Cutting planes from counting electrons and coupling spins: 10 electrons in 8 orbitals of triplet cyanamide with its C–N3 bond stretched to 3.05 Å

Triplet cyanamide (CH₂N₂, SMILES NC#N, with its heavy atoms numbered from the left), with its C–N3 bond stretched from 1.24 to 3.05 Å. Bond lengths in Å: N1–C 1.37. We keep 10 electrons in 8 atom-centred combinations of ROHF/cc-pVDZ orbitals of the triplet, and freeze the other 12. They are 1 = s(N3), 2 = p(C→N3), 3 = p(N3→C), 4 = p(N1), 5 = p(C), 6 = sp(C), 7 = p(N3), 8 = p′(N3).

H = Σ h_pq E_pq + ½ Σ (pq|rs)(E_pq E_rs − δ_qr E_ps), where E_pq = a_p†a_q + b_p†b_q, and a and b annihilate up and down electrons. Our bounds are for this finite model, defined by these rounded integrals, with h_pq = h_qp, (pq|rs) = (qp|rs) = (rs|pq) and all others zero. Repulsion integrals under 3 were replaced by their mean field. All energies are in millihartree.
h11 = −4206, h22 = −2915, h33 = −3679, h44 = −2604, h55 = −2918, h66 = −3139, h77 = −3729, h88 = −3729, h12 = −5, h13 = −126, h14 = 2, h15 = −9, h16 = −3, h17 = −1, h18 = −14, h23 = 58, h24 = −22, h25 = −36, h26 = −126, h27 = 1, h28 = −1, h34 = −11, h36 = 6, h38 = −4, h45 = −102, h46 = −23, h47 = 2, h48 = 1, h56 = −71, h57 = −8, h58 = −1, h67 = −1, h68 = −4
(11|11) = 683, (11|22) = 181, (11|33) = 628, (11|44) = 131, (11|55) = 170, (11|66) = 174, (11|77) = 661, (11|88) = 661, (22|22) = 572, (22|33) = 203, (22|44) = 325, (22|55) = 533, (22|66) = 547, (22|77) = 181, (22|88) = 181, (33|33) = 635, (33|44) = 146, (33|55) = 189, (33|66) = 194, (33|77) = 595, (33|88) = 595, (44|44) = 700, (44|55) = 336, (44|66) = 283, (44|77) = 132, (44|88) = 132, (55|55) = 620, (55|66) = 564, (55|77) = 171, (55|88) = 171, (66|66) = 645, (66|77) = 175, (66|88) = 175, (77|77) = 693, (77|88) = 623, (88|88) = 693
(13|13) = 125, (17|17) = 135, (18|18) = 135, (23|23) = 4, (25|25) = 31, (26|26) = 97, (37|37) = 33, (38|38) = 33, (45|45) = 6, (56|56) = 98, (78|78) = 35
(11|13) = −17, (11|23) = −13, (11|25) = 6, (11|26) = 21, (11|34) = 3, (11|36) = −4, (11|56) = 10, (22|12) = −3, (22|13) = 26, (22|23) = −17, (22|26) = 13, (22|35) = −3, (22|45) = −8, (22|46) = 4, (22|56) = 4, (33|13) = 18, (33|23) = −11, (33|25) = 8, (33|26) = 25, (33|34) = 3, (33|36) = −3, (33|56) = 12, (44|13) = 13, (44|23) = −9, (44|26) = −9, (44|45) = −9, (44|56) = 3, (55|12) = −3, (55|13) = 23, (55|15) = −3, (55|16) = −3, (55|17) = 3, (55|18) = 3, (55|23) = −17, (55|35) = −5, (55|36) = −3, (55|45) = −7, (55|46) = 4, (55|56) = 17, (66|12) = −3, (66|13) = 24, (66|16) = −3, (66|18) = 6, (66|23) = −17, (66|24) = −3, (66|25) = −3, (66|26) = −8, (66|35) = −4, (66|36) = −6, (66|38) = 3, (66|45) = −16, (66|46) = 4, (66|56) = −9, (77|23) = −12, (77|25) = 6, (77|26) = 21, (77|34) = 3, (77|36) = −3, (77|56) = 10, (88|23) = −12, (88|25) = 6, (88|26) = 21, (88|34) = 3, (88|36) = −3, (88|56) = 10
(12|13) = −4, (13|23) = 3, (13|26) = 6, (13|56) = 3, (17|37) = 6, (17|56) = 3, (18|38) = 6, (23|26) = 3, (24|26) = 4, (25|26) = 7, (25|56) = 4, (26|36) = −4, (45|56) = 4, (46|56) = −9

How far can a lower bound on the energy E of the lowest triplet be raised by linear inequalities that can be derived by hand, with no new matrix conditions? The variational 2-RDM (two-electron reduced density matrix) lower bound, or bootstrap, is a semidefinite program. Its unknowns are the one- and two-body moments (expectation values), and it minimizes ⟨H⟩ under conditions that the true state meets. The moments that it finds, the minimizer, need not be those of any state. They can be taken real, and averaged over spin rotations. For an open shell, averaging over rotations makes the program smaller but the bound weaker. We start with the sum rules ⟨N⟩ = 10, ⟨E_pq N⟩ = 10⟨E_pq⟩ and ⟨S²⟩ = 2, and with ⟨O†O⟩ ≥ 0 for every O that removes two electrons (the P condition), adds two (Q) or moves one (G). At each step we try several further conditions, and keep the cheapest that gains at least half as much as the best.

For orbital 1, say, n1 = E11, m1 = 2 − n1, q1 = n1 − 1, S1 is its spin, and z1, s1 and d1 project on zero, single and double occupation. A configuration lists the number of electrons in each orbital. The upper bound comes from a truncated configuration-interaction (CI) trial state, here CISD (up to two electrons moved from 21120211), at −20043.833. Its main configurations, with their weights rounded down, are 21120211 62.2%, 21111211 29.2%, 20220211 2.1%, 20211211 1.5%, 21122011 1.1%, 21102211 0.75%. We build several such states with the help of full CI, which is affordable here, and pick one with a small error. Full CI also guides the search, by showing how much is left to gain. Numbers are computed in floating point unless they are called proved. Proved bounds are rounded outwards. Unproved energies and gains can be off by 1 in their last digit, as we round them so that they add up. Working uses the printed numbers, an expectation value given without working uses the unrounded moments, and a 0 may be a small number rounded.

Step 1. P, Q and G give −20059.146, which leaves a gap of 15.313. We show a few of the moments, rounded, in units of 10⁻³. We mostly pick ones that differ a lot from the trial state's, or that a test below depends on.
moment | meaning | trial state | minimizer
q3 | excess electrons in p(N3→C) | 31 | 99
s3 | p(N3→C) singly occupied | 950 | 885
q2n5 | excess electrons in p(C→N3) times electrons in p(C) | −14 | −58
q3q7 | excess electrons in p(N3→C) times excess electrons in p(N3) | 0 | −27
S2·S3 | spin correlation of p(C→N3) and p(N3→C) | −450 | −599
S2·S8 | spin correlation of p(C→N3) and p′(N3) | −356 | −208
E32 | an electron from p(C→N3) to p(N3→C) | 335 | 445
Against the trial state, the minimizer changes the terms of H that move no electrons by +11.91. Among the others, it saves most on moving an electron from p(C→N3) to p(N3→C) (−11.51), then a pair from sp(C) to p(C→N3) (−5.25), then a pair from sp(C) to p(C) (−5.19).

To find the numbered tests, we scan thousands of simple inequalities at the minimizer, and pick a few that it breaks, favouring short ones with a large estimated gain.

(1) W = 3 S2·S3 − 5 S3·S8 vanishes unless p(N3→C) has an unpaired electron. If only orbital 2 has one too, W ≥ −9/4, and if only 8 has, W ≥ −5/4. If both have, W is −½ in the quartet and −3 or 4 in the doublets. So W ≥ −3 s3.
⟨3 s3 + 3 S2·S3 − 5 S3·S8⟩ = 3(885) + 3(−599) − 5(213) = −207, which is impossible. The trial state gives 331. Mixing in 207/538 ≈ 38% of the trial state would repair it, so alone it can close at most that much of the gap.

(2) X = q3 + q7 + q8, the electrons in p(N3→C), p(N3) and p′(N3) less 3, takes integer values, so X² ≥ X.
⟨X⟩ = ⟨q3 + q7 + q8⟩ = 99 + 25 + 6 = 130
⟨X²⟩ = ⟨3 − s3 − s7 − s8 + 2 q3q7 + 2 q3q8 + 2 q7q8⟩ = 3000 − 885 − 974 − 993 + 2(−27) + 2(−7) + 2(1) = 82
⟨½X(X − 1)⟩ = ½(82) − ½(130) = −24, which is impossible. The trial state gives 9.8. So alone it can close at most 24/33.8 ≈ 71% of the gap.

(3) An odd number of electrons in p(C→N3), p(N1), p(C) and sp(C) leaves a net spin. With Y = q2 − m4 + n5 − m6 and T = S2 + S4 + S5 − S6, Y + 2Tz is odd, so its square is at least 1, and averaging over rotations gives 3Y² + 4T² ≥ 3.
⟨Y²⟩ = ⟨1 + m4 + n5 + m6 − s2 + 2 z4 + 2 d5 + 2 z6 − 2 q2m4 + 2 q2n5 − 2 q2m6 − 2 m4n5 + 2 m4m6 − 2 n5m6⟩ = 1000 + 365 + 403 + 62 − 864 + 2(8) + 2(28) + 2(27) − 2(−35) + 2(−58) − 2(38) − 2(382) + 2(27) − 2(92) = 76
⟨T²⟩ = ⟨¾ s2 + ¾ s4 + ¾ s5 + ¾ s6 + 2 S2·S4 + 2 S2·S5 − 2 S2·S6 + 2 S4·S5 − 2 S4·S6 − 2 S5·S6⟩ = ¾(864) + ¾(348) + ¾(346) + ¾(8) + 2(−45) + 2(43) − 2(4) + 2(−253) − 2(−1) − 2(1) = 656.5
⟨3Y² + 4T² − 3⟩ = 3(76) + 4(656.5) − 3000 = −146, which is impossible. The trial state gives 33. So alone it can close at most 146/179 ≈ 82% of the gap.

A condition's cost is its number of Lagrange multipliers: one for an equation or inequality, and r(r + 1)/2 for each spin block with r rows, which makes 6304 for P, Q and G. Its gain is the rise in the bound when we add it and solve again.
condition | cost | gain
(1) alone | 1 | 0.317
(2) alone | 1 | 1.346
(3) alone | 1 | 0.512
(1), (2) and (3) | 3 | 1.952
(2) for every choice of orbitals | 56 | 1.346
(1) for every choice of orbitals | 336 | 0.354
We keep (2) alone, and the gap falls to 13.967.

Step 2. The unit is now 10⁻⁴.
moment | meaning | trial state | minimizer
z6 | sp(C) empty | 120 | 241
S2·S3 | spin correlation of p(C→N3) and p(N3→C) | −4501 | −6184
S2·S6 | spin correlation of p(C→N3) and sp(C) | −8 | 72
S2·S8 | spin correlation of p(C→N3) and p′(N3) | −3557 | −2259
E32 | an electron from p(C→N3) to p(N3→C) | 3348 | 4775

(4) The spin of p(C→N3) can couple to sp(C) only while that holds one electron, and S2·S6 is −¾ in a singlet and ¼ in a triplet. So S2·S6 ≤ ¼ s6.
⟨¼ s6 − S2·S6⟩ = ¼(77) − 72 ≈ −53, which is impossible. The trial state gives 29. So alone it can close at most 53/82 ≈ 65% of the gap.

(5) W = 3 S2·S3 − 5 S3·S7 vanishes unless p(N3→C) has an unpaired electron. If only orbital 2 has one too, W ≥ −9/4, and if only 7 has, W ≥ −5/4. If both have, W is −½ in the quartet and −3 or 4 in the doublets. So W ≥ −3 s3.
⟨3 s3 + 3 S2·S3 − 5 S3·S7⟩ = 3(9006) + 3(−6184) − 5(2110) = −2084, which is impossible. The trial state gives 3309. So alone it can close at most 2084/5393 ≈ 39% of the gap.

condition | cost | gain
(4) alone | 1 | 0.268
(5) alone | 1 | 0.462
(3) alone | 1 | 0.140
(4) and (5) | 2 | 0.728
(4) for every choice of orbitals | 56 | 0.287
(5) for every choice of orbitals | 336 | 0.602
(1) for every choice of orbitals | 336 | 0.602
The last addition has raised the gain of (1) for every choice of orbitals from 0.354 to 0.602. We keep (5) alone, and the gap falls to 13.505.

Step 3.
moment | meaning | trial state | minimizer
q3 | excess electrons in p(N3→C) | 307 | 715
z6 | sp(C) empty | 120 | 244
S2·S3 | spin correlation of p(C→N3) and p(N3→C) | −4501 | −5524
S2·S7 | spin correlation of p(C→N3) and p(N3) | −3559 | −2629
E32 | an electron from p(C→N3) to p(N3→C) | 3348 | 4617

(6) X = q3 + q7 + q8 − m1, the electrons in s(N3), p(N3→C), p(N3) and p′(N3) less 5, takes integer values, so X² ≥ X.
⟨X⟩ = ⟨q3 + q7 + q8 − m1⟩ = 715 + 125 + 20 − 34 = 826
⟨X²⟩ = ⟨3 + m1 + 2 z1 − s3 − s7 − s8 − 2 m1q3 − 2 m1q7 − 2 m1q8 + 2 q3q7 + 2 q3q8 + 2 q7q8⟩ = 30000 + 34 + 2(9) − 9035 − 9850 − 9976 − 2(29) − 2(16) − 2(14) + 2(−142) + 2(−3) + 2(5) = 793
⟨½X(X − 1)⟩ = ½(793) − ½(826) = −16.5, which is impossible. The trial state gives 101. So alone it can close at most 16.5/117.5 ≈ 14% of the gap.

(7) W = S5·S6 − 3 S2·S6 vanishes unless sp(C) has an unpaired electron. If only orbital 5 has one too, W ≥ −¾, and if only 2 has, W ≥ −¾. If both have, W is −½ in the quartet and ½ ± ½√13 in the doublets. So, rounding down, W ≥ −(11/8) s6.
⟨(11/8) s6 + S5·S6 − 3 S2·S6⟩ = (11/8)(85) + 15 − 3(74) ≈ −90, which is impossible. The trial state gives 136. So alone it can close at most 90/226 ≈ 40% of the gap.

condition | cost | gain
(6) alone | 1 | 0.107
(7) alone | 1 | 0.081
(6) and (7) | 2 | 0.194
(4) for every choice of orbitals | 56 | 0.287
(7) for every choice of orbitals | 336 | 0.139
(1) for every choice of orbitals | 336 | 0.140
We keep (6) and (7), and the gap falls to 13.311.

One more scan finds no promising inequality that differs much from the earlier tests, so we stop.

Erdahl's T1 condition is ⟨O†O + OO†⟩ ≥ 0 for any sum O of products of three annihilators. The three-body terms cancel. T2 is like T1, but for products of a creator followed by two annihilators. T2′ extends T2 by letting each of its two squares add its own single annihilators, on any of the same orbitals, to O.
These three additions cost 4, and close 13% of the gap. Leaving out each addition in turn would lose 0.000, 0.466 and 0.194. So (2) could now be dropped. For comparison, P, Q and G would leave 7.357 with all of T1 at a cost of 15792, or 5.750 with all of T2′ at a cost of 164856. On top of all of T2′, our inequalities would still gain 0.974, so it doesn't imply them all.

For the member of the multiplet with Sz = S, which S₊ annihilates, instead of the average over rotations, P, Q and G alone would cost 18200 and leave an energy gap of 8.811.

For the conditions that we kept, the Lagrange multipliers write H as a constant plus terms with nonnegative expectation values (a sum-of-squares certificate, too long to print). Rounding them and the trial state, checking in exact arithmetic and rounding the result outwards proves −20057.145 ≤ E ≤ −20043.833.
Evaluating the certificate in the trial state shows where the remaining gap is, rounded so as to add up: 0.543 in P, 3.486 in Q, 6.581 in G, 1.151 in (5) and 1.550 in (6) and (7). The other condition has under 0.001. Full CI gives −20046.164, so 2.331 of the gap is the trial state's own error.